The head of the 1 ← 0 band of ¹⁹⁷Au¹⁶O

For the ²Σ⁺ state of ¹⁹⁷Au¹⁶O, with electron spin ignored, let ρ = r/(1.872 Å) > 0 be the scaled bond length and z = 1 − 1/ρ. At rotational quantum number J, in cm⁻¹,

H_J = 0.3252(−d²/dρ² + J(J + 1)/ρ²) + V, V = 292700z² − 589000z³ − 26000z⁴ + 154000z⁵ + 7600000z⁶.

The constant B = 0.3252 belongs to the reduced mass 14.794 u. V was fitted to B3LYP/def2-TZVPP energies from 1.67 to 2.26 Å (rms error 2 cm⁻¹ about its unrounded minimum) and made to keep a single well outside that range; the rounded numbers define H_J.

Its eigenvalues are E(v, J), v = 0, 1, …. The R branch has lines R(J) = E(1, J + 1) − E(0, J). Find a J at which they stop rising and turn back, and prove it. All claims are about this model, not about experiment.

Bounds, including derived ones, are rounded outwards (lower ones down, upper ones up). Widths come from the rounded bounds, not all of which are printed.

An uncertified grid solution has rotational constants B₀ = 0.323645 and B₁ = 0.320513. With m = J + 1 the lines are then near 606.19 + 0.644158m − 0.003132m², highest at J ≈ 101.8. The centrifugal term −4Dm³, with D = 0.3252²/292700 = 3.61×10⁻⁷, moves this to 95.4, and the grid's own lines peak at J = 92. A proof needs opposite signs for

R(92) − R(91) = E(1, 93) − E(1, 92) − E(0, 92) + E(0, 91),
R(93) − R(92) = E(1, 94) − E(1, 93) − E(0, 93) + E(0, 92).

Upper bounds alone decide neither. Sharp lower bounds up to v = 1 need a rough one on v = 2. Sturm's theorem gives V ≥ 170000(z + 0.004)² − 7 on z < 1. This Kratzer potential has the exact levels 170000·1.004²·(1 − g/n²) − 7, with g = 170000/0.3252 = 522755.228 and n = v + ½ + √(g + (J + ½)²). Hence E(2, 91) ≥ 3845.4 (n = 731.284932), E(2, 92) ≥ 3903.2 (n = 731.411159), E(2, 93) ≥ 3961.6 (n = 731.538735) and E(2, 94) ≥ 4020.6 (n = 731.667661).

At J = 93, the 2 functions ρ^(914.1 + k) exp(−900ρ), k = 0, 1, have Ritz values θ = 3108.49, 3687.38, rounded up. The residuals (H − θᵢ)φᵢ of the Ritz vectors have the Gram matrix

G ≈ [327.0, −142.4; −142.4, 1238].

The distances to 3961.6 are d = 853.1, 274.2. Lehmann's lower bounds are the eigenvalues of the matrix form of Temple's formula,

θᵢδᵢⱼ − Gᵢⱼ/√(dᵢdⱼ) ≈ [3108.10, 0.29; 0.29, 3682.86],

namely E(0, 93) ≥ 3108.10 and E(1, 93) ≥ 3682.86.

The table's first two rows take their upper bounds from ρ^914.1 to ρ^915.1, times exp(−900ρ), and each later row adds one power at either end. Widths of enclosures are relative to 2B = 0.6504, the spacing of lines near the band's origin. Bounds that are not printed are kept to 7 decimals. Lehmann's times leave out optimizing the Kratzer potential and the exponents.

lower bounds | width of E(0, 93) | width of E(1, 93) | R(92) − R(91) | R(93) − R(92) | time
Kratzer | 10100% | 28300% | [−250, 251] | [−250, 251] | 300 ms
Lehmann, 2 functions | 60% | 695% | [−5.0, 5.0] | [−5.0, 5.0] | 20 ms
Lehmann, 4 functions | 0.92% | 671% | [−4.4, 4.5] | [−4.4, 4.4] | 30 ms
Lehmann, 6 functions | 0.11% | 2.2% | [−0.009, 0.023] | [−0.016, 0.015] | 30 ms
Lehmann, 8 functions | 0.00031% | 0.069% | [0.00649, 0.00733] | [−0.00137, −0.00039] | 40 ms
Lehmann, 10 functions | 1.5×10⁻⁵% | 0.0052% | [0.006905, 0.006973] | [−0.000882, −0.000813] | 40 ms
Lehmann, 12 functions | 1.5×10⁻⁵% | 3.1×10⁻⁵% | [0.0069394, 0.0069399] | [−0.0008476, −0.0008470] | 60 ms

Both signs are first decided with 8 functions. The last row gives

J | E(0, J) | E(1, J + 1) | R(J)
91 | [2990.8965330, 2990.8965331] | [3628.2589922, 3628.2589923] | [637.3624591, 637.3624593]
92 | [3049.2954553, 3049.2954554] | [3686.6648541, 3686.6648543] | [637.3693987, 637.3693990]
93 | [3108.3032787, 3108.3032788] | [3745.6718302, 3745.6718304] | [637.3685514, 637.3685517]

So the R branch of ¹⁹⁷Au¹⁶O turns back at J = 92, about 31.2 cm⁻¹ above the band's origin. The rigid estimate 101.8 is 10 lines too late, and the corrected one, 95.4, is 3 lines too late.

Gaps and ratios use the printed bounds unless stated. Intermediate decimals and uncertified values are each rounded from full precision, but the formula for the lines and both estimates of J use the printed constants.